From DQG towards DQG+T1+T2, one inequality at a time: PBr₂ with P–Br at 4.4 Å, (7e, 6o)

The model geometry is C2v, with these bond lengths in Å: each P–Br 2.21. Angle: Br1–P–Br2 104°. From there P–Br1 and P–Br2 are set to 4.4 Å, the pieces moving rigidly. H is the Coulomb Hamiltonian of 7 electrons in the 6 natural orbitals of a ²B₁ CASSCF/cc-pVDZ solution, with 39 inner orbitals (16 a₁, 5 a₂, 5 b₁, 13 b₂) kept full. This finite model is defined by its integrals in double precision, and its lower bounds say nothing about the continuum.

Orbitals (C2v labels; main atomic weights):
1 (b₁): nonbonding π; Br 4p 100%
2 (b₂), 3 (a₁): σ(P–Br); Br 4p 51%, P 3p 49%
4 (b₁): P 3pπ
5 (a₁), 6 (b₂): σ*(P–Br); P 3p 51%, Br 4p 49%

The determinant Φ with occupations |222100⟩ and unpaired spins up lies at −5485.1322 hartree. E is H's lowest doublet eigenvalue, in millihartree (mEh) from there, and −E will be called the correlation energy. Starting from the DQG lower bound, how much does each short violated inequality of type T1 or T2 buy?

Energy bounds are rounded outwards (lower ones down, upper ones up). The gaps and percentages that follow come from the printed numbers.

⟨H⟩ is linear in the one- and two-electron density matrices (the moments), so its minimum under conditions that every state obeys is a lower bound, here certified in interval arithmetic. The minimizing moments are called the optimum. With annihilators a, occupations n = a†a and their total N, ⟨B†B⟩ ≥ 0 for any linear combination B of monomials aa (D), a†a† (Q) or a†a (G). For aaa (T1) or a†aa (T2), the three-electron terms cancel in ⟨B†B + BB†⟩ ≥ 0. With S_z = S = 1/2, the sum rules are ⟨X(N↑ − 4)⟩ = ⟨X(N↓ − 3)⟩ = ⟨XS₊⟩ = 0 for X = 1 or a†a.

Full CI (54 ²B₁ functions) gives a state Ψ with the leading weights |222100⟩ 0.168, |211111⟩ 0.165, |220120⟩ 0.127, |202102⟩ 0.118, |221110⟩ 0.096, |200122⟩ 0.094 and occupations 2.000, 1.110, 1.087, 1.000, 0.914, 0.890. With such a weight, Φ may lie well above the Hartree–Fock determinant, which would make relative gaps look smaller. Ψ proves E ≤ −307.6360 and is numerically exact, so a lower bound's gap to that is its own slack. DQG gives E ≥ −308.041, a gap of 0.13% of the correlation energy, and DQG+T1+T2 gives E ≥ −307.6374 (0.00046%, in 0.8 s). Each step below finds a few monomials that expose a violation in the last optimum, imposes the condition on all their combinations (a small block of its matrix), and minimizes again. Progress is given as a share of the way from DQG to DQG+T1+T2. Moments are uncertified, and those of the DQG optimum include the occupations 2.000, 1.128, 1.110, 1.000, 0.890, 0.872.

Step 1. The optimum violates T1 on orbitals 2, 3 [σ(P–Br)] and 5, 6 [σ*(P–Br)]. Take B₁ = a₅↓a₃↑a₂↑ and B₂ = a₆↑a₂↓a₂↑ (braces are anticommutators).
rounded mean of | Ψ | DQG
{B₁†, B₁} = n₂↑n₃↑n₅↓ + (1−n₂↑)(1−n₃↑)(1−n₅↓) = 1 − n₂↑ − n₃↑ − n₅↓ + n₂↑n₃↑ + n₂↑n₅↓ + n₃↑n₅↓ | 0.053 | 0.011
{B₂†, B₂} = n₂↑n₂↓n₆↑ + (1−n₂↑)(1−n₂↓)(1−n₆↑) | 0.000 | −0.005
{B₁†, B₂} = [n₂↑ + (1−n₂↑)]a†₃↑a†₅↓a₆↑a₂↓ = a†₃↑a†₅↓a₆↑a₂↓ | 0.001 | 0.043
The last column's −0.005 for B₂ is already impossible, and the cross term makes it worse. For B = B₁ − B₂, ⟨B†B + BB†⟩ = 0.011 − 0.005 − 2×0.043 = −0.080, against 0.051 in Ψ. Then E ≥ −308.030, up by 0.011, and 2.7% of the way.

Step 2. The optimum violates T1 on orbitals 2, 3 [σ(P–Br)] and 5, 6 [σ*(P–Br)]. Take B₁ = a₆↑a₃↓a₂↑ and B₂ = a₅↑a₃↓a₃↑.
rounded mean of | Ψ | after step 1
{B₁†, B₁} = n₂↑n₃↓n₆↑ + (1−n₂↑)(1−n₃↓)(1−n₆↑) = 1 − n₂↑ − n₃↓ − n₆↑ + n₂↑n₃↓ + n₂↑n₆↑ + n₃↓n₆↑ | 0.171 | 0.158
{B₂†, B₂} = n₃↑n₃↓n₅↑ + (1−n₃↑)(1−n₃↓)(1−n₅↑) | 0.000 | 0.003
{B₁†, B₂} = [n₃↓ + (1−n₃↓)]a†₂↑a†₆↑a₅↑a₃↑ = a†₂↑a†₆↑a₅↑a₃↑ | 0.002 | 0.054
For B = B₁ − 2B₂, the last column gives ⟨B†B + BB†⟩ = 0.158 + 4×0.003 − 4×0.054 = −0.046, against 0.163 in Ψ. Then E ≥ −308.027, up by 0.003, and 3.5% of the way.

Step 3. The optimum violates T1 on orbitals 3 [σ(P–Br)] and 5, 6 [σ*(P–Br)]. Take B₁ = a₆↑a₅↓a₃↑ and B₂ = a₆↑a₅↑a₃↓.
rounded mean of | Ψ | after step 2
{B₁†, B₁} = n₃↑n₅↓n₆↑ + (1−n₃↑)(1−n₅↓)(1−n₆↑) = 1 − n₃↑ − n₅↓ − n₆↑ + n₃↑n₅↓ + n₃↑n₆↑ + n₅↓n₆↑ | 0.057 | 0.131
{B₂†, B₂} = n₃↓n₅↑n₆↑ + (1−n₃↓)(1−n₅↑)(1−n₆↑) | 0.053 | 0.013
{B₁†, B₂} = [n₆↑ + (1−n₆↑)]a†₃↑a†₅↓a₅↑a₃↓ = a†₃↑a†₅↓a₅↑a₃↓ | 0.055 | 0.063
For B = B₁ − 2B₂, the last column gives ⟨B†B + BB†⟩ = 0.131 + 4×0.013 − 4×0.063 = −0.069, against 0.049 in Ψ. Then E ≥ −308.023, up by 0.004, and 4.5% of the way.

Step 4. The optimum violates T1 on orbitals 2 [σ(P–Br)] and 5, 6 [σ*(P–Br)]. Take B₁ = a₆↓a₅↑a₂↑ and B₂ = a₆↑a₅↑a₂↓.
rounded mean of | Ψ | after step 3
{B₁†, B₁} = n₂↑n₅↑n₆↓ + (1−n₂↑)(1−n₅↑)(1−n₆↓) = 1 − n₂↑ − n₅↑ − n₆↓ + n₂↑n₅↑ + n₂↑n₆↓ + n₅↑n₆↓ | 0.056 | 0.119
{B₂†, B₂} = n₂↓n₅↑n₆↑ + (1−n₂↓)(1−n₅↑)(1−n₆↑) | 0.053 | 0.012
{B₁†, B₂} = [n₅↑ + (1−n₅↑)]a†₂↑a†₆↓a₆↑a₂↓ = a†₂↑a†₆↓a₆↑a₂↓ | 0.055 | 0.053
For B = B₁ − 2B₂, the last column gives ⟨B†B + BB†⟩ = 0.119 + 4×0.012 − 4×0.053 = −0.045, against 0.048 in Ψ. Then E ≥ −308.021, up by 0.002, and 5.0% of the way.

Step 5. The optimum violates T1 on orbitals 2, 3 [σ(P–Br)] and 5, 6 [σ*(P–Br)]. Take B₁ = a₅↓a₃↑a₂↑, B₂ = a₆↓a₆↑a₂↑ and B₃ = a₆↑a₂↓a₂↑.
rounded mean of | Ψ | after step 4
{B₁†, B₁} = n₂↑n₃↑n₅↓ + (1−n₂↑)(1−n₃↑)(1−n₅↓) = 1 − n₂↑ − n₃↑ − n₅↓ + n₂↑n₃↑ + n₂↑n₅↓ + n₃↑n₅↓ | 0.053 | 0.020
{B₂†, B₂} = n₂↑n₆↑n₆↓ + (1−n₂↑)(1−n₆↑)(1−n₆↓) | 0.000 | 0.019
{B₃†, B₃} = n₂↑n₂↓n₆↑ + (1−n₂↑)(1−n₂↓)(1−n₆↑) | 0.000 | 0.012
{B₁†, B₂} = [n₂↑ + (1−n₂↑)]a†₃↑a†₅↓a₆↓a₆↑ = a†₃↑a†₅↓a₆↓a₆↑ | 0.000 | −0.018
{B₁†, B₃} = [n₂↑ + (1−n₂↑)]a†₃↑a†₅↓a₆↑a₂↓ = a†₃↑a†₅↓a₆↑a₂↓ | 0.001 | 0.016
{B₂†, B₃} = −[n₂↑n₆↑ − (1−n₂↑)(1−n₆↑)]a†₆↓a₂↓ = (1 − n₂↑ − n₆↑)a†₆↓a₂↓ | 0.000 | 0.019
For B = B₁ + B₂ − B₃, the last column gives ⟨B†B + BB†⟩ = 0.020 + 0.019 + 0.012 − 2×0.018 − 2×0.016 − 2×0.019 = −0.055, against 0.051 in Ψ. Then E ≥ −308.009, up by 0.012, and 7.9% of the way.

Step 6. The optimum violates T1 on orbitals 2, 3 [σ(P–Br)] and 5, 6 [σ*(P–Br)]. Take B₁ = a₆↓a₃↓a₃↑ and B₂ = a₅↓a₃↑a₂↓.
rounded mean of | Ψ | after step 5
{B₁†, B₁} = n₃↑n₃↓n₆↓ + (1−n₃↑)(1−n₃↓)(1−n₆↓) = 1 − n₃↑ − n₃↓ − n₆↓ + n₃↑n₃↓ + n₃↑n₆↓ + n₃↓n₆↓ | 0.319 | 0.234
{B₂†, B₂} = n₂↓n₃↑n₅↓ + (1−n₂↓)(1−n₃↑)(1−n₅↓) | 0.056 | 0.055
{B₁†, B₂} = −[n₃↑ + (1−n₃↑)]a†₃↓a†₆↓a₅↓a₂↓ = −a†₃↓a†₆↓a₅↓a₂↓ | −0.111 | −0.126
In the last column the cross term's size exceeds the Cauchy–Schwarz limit √(0.234×0.055) = 0.113. For B = B₁ + 2B₂, ⟨B†B + BB†⟩ = 0.234 + 4×0.055 − 4×0.126 = −0.050, against 0.099 in Ψ. Then E ≥ −308.009, with no visible gain.

Step 7. The optimum violates T1 on orbitals 2, 3 [σ(P–Br)] and 5, 6 [σ*(P–Br)]. Take B₁ = a₅↓a₃↓a₂↑, B₂ = a₆↓a₆↑a₂↓ and B₃ = a₆↓a₂↓a₂↑, with {B₁†, B₂} = 0.
rounded mean of | Ψ | after step 6
{B₁†, B₁} = n₂↑n₃↓n₅↓ + (1−n₂↑)(1−n₃↓)(1−n₅↓) = 1 − n₂↑ − n₃↓ − n₅↓ + n₂↑n₃↓ + n₂↑n₅↓ + n₃↓n₅↓ | 0.156 | 0.150
{B₂†, B₂} = n₂↓n₆↑n₆↓ + (1−n₂↓)(1−n₆↑)(1−n₆↓) | 0.000 | 0.021
{B₃†, B₃} = n₂↑n₂↓n₆↓ + (1−n₂↑)(1−n₂↓)(1−n₆↓) | 0.000 | 0.021
{B₁†, B₃} = [n₂↑ + (1−n₂↑)]a†₃↓a†₅↓a₆↓a₂↓ = a†₃↓a†₅↓a₆↓a₂↓ | 0.002 | 0.061
{B₂†, B₃} = −[n₂↓n₆↓ − (1−n₂↓)(1−n₆↓)]a†₆↑a₂↑ = (1 − n₂↓ − n₆↓)a†₆↑a₂↑ | 0.000 | 0.024
For B = B₁ + B₂ − 2B₃, the last column gives ⟨B†B + BB†⟩ = 0.150 + 0.021 + 4×0.021 − 4×0.061 − 4×0.024 = −0.085, against 0.148 in Ψ. Then E ≥ −307.976, up by 0.033, and 16% of the way.

Step 8. The optimum violates T1 on orbitals 2, 3 [σ(P–Br)] and 5, 6 [σ*(P–Br)]. Take B₁ = a₅↓a₅↑a₃↑, B₂ = a₅↑a₃↓a₃↑ and B₃ = a₆↓a₃↑a₂↑.
rounded mean of | Ψ | after step 7
{B₁†, B₁} = n₃↑n₅↑n₅↓ + (1−n₃↑)(1−n₅↑)(1−n₅↓) = 1 − n₃↑ − n₅↑ − n₅↓ + n₃↑n₅↑ + n₃↑n₅↓ + n₅↑n₅↓ | 0.000 | 0.026
{B₂†, B₂} = n₃↑n₃↓n₅↑ + (1−n₃↑)(1−n₃↓)(1−n₅↑) | 0.000 | 0.016
{B₃†, B₃} = n₂↑n₃↑n₆↓ + (1−n₂↑)(1−n₃↑)(1−n₆↓) | 0.053 | 0.016
{B₁†, B₂} = −[n₃↑n₅↑ − (1−n₃↑)(1−n₅↑)]a†₅↓a₃↓ = (1 − n₃↑ − n₅↑)a†₅↓a₃↓ | 0.000 | −0.019
{B₁†, B₃} = −[n₃↑ + (1−n₃↑)]a†₅↑a†₅↓a₆↓a₂↑ = −a†₅↑a†₅↓a₆↓a₂↑ | 0.000 | −0.023
{B₂†, B₃} = −[n₃↑ + (1−n₃↑)]a†₃↓a†₅↑a₆↓a₂↑ = −a†₃↓a†₅↑a₆↓a₂↑ | −0.001 | −0.006
For B = B₁ + B₂ + B₃, the last column gives ⟨B†B + BB†⟩ = 0.026 + 0.016 + 0.016 − 2×0.019 − 2×0.023 − 2×0.006 = −0.038, against 0.051 in Ψ. Then E ≥ −307.970, up by 0.006, and 18% of the way.

Some later steps, taken in the same way:
step | type | the block's lowest eigenvalue | E ≥ | of the way | gap over −E
10 | T1 | −0.0067 | −307.966 | 19% | 0.11%
15 | T1 | −0.0094 | −307.926 | 28% | 0.094%
20 | T1 | −0.0069 | −307.912 | 32% | 0.090%
30 | T1 | −0.011 | −307.876 | 41% | 0.078%
40 | T1 | −0.0022 | −307.825 | 54% | 0.061%

At step 10, withdrawing the block of step 1, 2, 3, 4, 5, 6, 7 or 8 would cost under 0.001, under 0.001, 0.002, under 0.001, 0.022, under 0.001, 0.039 or 0.006 mEh. After step 40, the whole matrices still have an eigenvalue of −0.015 in T1 and −0.028 in T2.